The saturation field of the spin-(3/2, 1, 1) Heisenberg AB₂ chain with biquadratic exchange

Each cell n ∈ ℤ has spins aₙ, bₙ and cₙ of lengths 3/2, 1 and 1 (ħ = 1), and

H = H₀ − h Sᶻ_total, with H₀ = Σₙ [aₙ·bₙ + aₙ·cₙ + bₙ·aₙ₊₁ + cₙ·aₙ₊₁ − 0.5 [(aₙ·bₙ)² + (aₙ·cₙ)² + (bₙ·aₙ₊₁)² + (cₙ·aₙ₊₁)²]].

Bracket h_sat, the least h at which the polarized state is a ground state.

Bounds and percentage ranges are rounded outwards (lower ends down, upper ends up). Excesses come from the printed numbers.

The polarized state has ⟨H₀⟩ = 4 × 3/2 − 4 × 0.5 × 9/4 = 1.5 per cell. A magnon (one spin lowered by a step) of momentum k costs an eigenvalue of h + T, where the Hermitian matrix T has

T_aa = −3, T_bb = −2.25, T_cc = −2.25, T_ab = 0.375√6 (1 + e^(−ik)), T_ac = 0.375√6 (1 + e^(−ik)), T_bc = 0.

With u = cos k, det(h + T) = (h − 2.25)(h² − 5.25h − 3.375u + 3.375). This is h(h − 5.25)(h − 2.25) at k = 0 and (h − 3)(h − 2.25)² at k = π. Over all k, the largest root in h occurs at k = 0. Below it a magnon lowers the energy, so h_sat ≥ h₁ = 5.25, where det(h + T) = −10.125(u − 1).

N magnons that change H₀ by E prove h_sat ≥ −E/N. A site named twice is lowered twice. On Bloch sums of the magnon pairs a₁a₁, a₁b₁, b₁b₁ and c₁c₁ with momentum 0, H₀ changes by [[−8, 1.25√2, −√3, −√3], [1.25√2, −5.5, 0.875√6, 0], [−√3, 0.875√6, −7.5, 0], [−√3, 0, 0, −7.5]], with lowest level at most −11.2637, so h_sat ≥ 5.6318, above h₁. Each row below limits the span from the first magnon to the last, in sites ordered a₁, b₁, c₁, a₂, …, which cramps the larger N.

N | greatest span | states | momentum | mean span | h_sat ≥ | above h₁?
2 | 48 | 147 | 0 | 0.6 | 6.7342 | yes
3 | 24 | 973 | 0 | 2.0 | 6.6085 | yes
4 | 12 | 1314 | 0 | 6.3 | 6.6512 | yes
5 | 8 | 1234 | 0 | 5.2 | 6.5412 | yes
6 | 6 | 820 | 0 | 4.5 | 6.1432 | yes

The two magnons favour a₁a₁ (35%), b₁b₁ (14%) and c₁c₁ (14%), with the rest spread over other configurations.

From above, H is the sum of the translates of

K = a₁·b₁ + a₁·c₁ + b₁·a₂ + c₁·a₂ − (1/2) [(a₁·b₁)² + (a₁·c₁)² + (b₁·a₂)² + (c₁·a₂)²] − h[(1/2) (aᶻ₁ + aᶻ₂) + bᶻ₁ + cᶻ₁],

whose polarized state lies below all its states with 1, 2, 3 and 4 magnons beyond h ≈ 5.250, 7.091, 6.930 and 6.601 respectively (no larger number needs more than the highest of these), so h_sat ≤ 7.091. Longer runs of sites, and added terms that cancel between translates, give these upper bounds:

best cluster tried of each length | equal shares | best terms added | excess over 6.7342 | time
a₁…a₂ | 7.091 | 7.091 | 5.3% | 0.09 s
a₁…b₂ | 8.556 | 6.981 | 3.7% | 0.4 s
a₁…c₂ | 9.593 | 6.872 | 2.0% | 4 s

So 6.7342 ≤ h_sat ≤ 6.872, which exceeds h₁ by 28.2 to 30.9%. The lower bound comes from the row with N = 2 and greatest span 48, and the upper from the row a₁…c₂, by separate certificates that are not printed.

With coupling g on (aₙ·bₙ)² + (aₙ·cₙ)² + (bₙ·aₙ₊₁)² + (cₙ·aₙ₊₁)², and 2, 3 and 4 magnons kept within spans of only 32, 16 and 10 sites, which can understate or hide their binding:

g | h₁ | reached at | from 2 to 4 magnons | best upper bound on a₁…c₂
−0.25 | 6.125 | k = 0 | 6.3064 (N = 2) | 6.4505
−0.75 | 4.375 | k = 0 | 7.4836 (N = 2) | 7.5666
−1 | 3.5 | k = 0 | 8.3328 (N = 2) | 8.3662
−1.5 | 1.75 | k = 0 | 10.1388 (N = 2) | 10.1427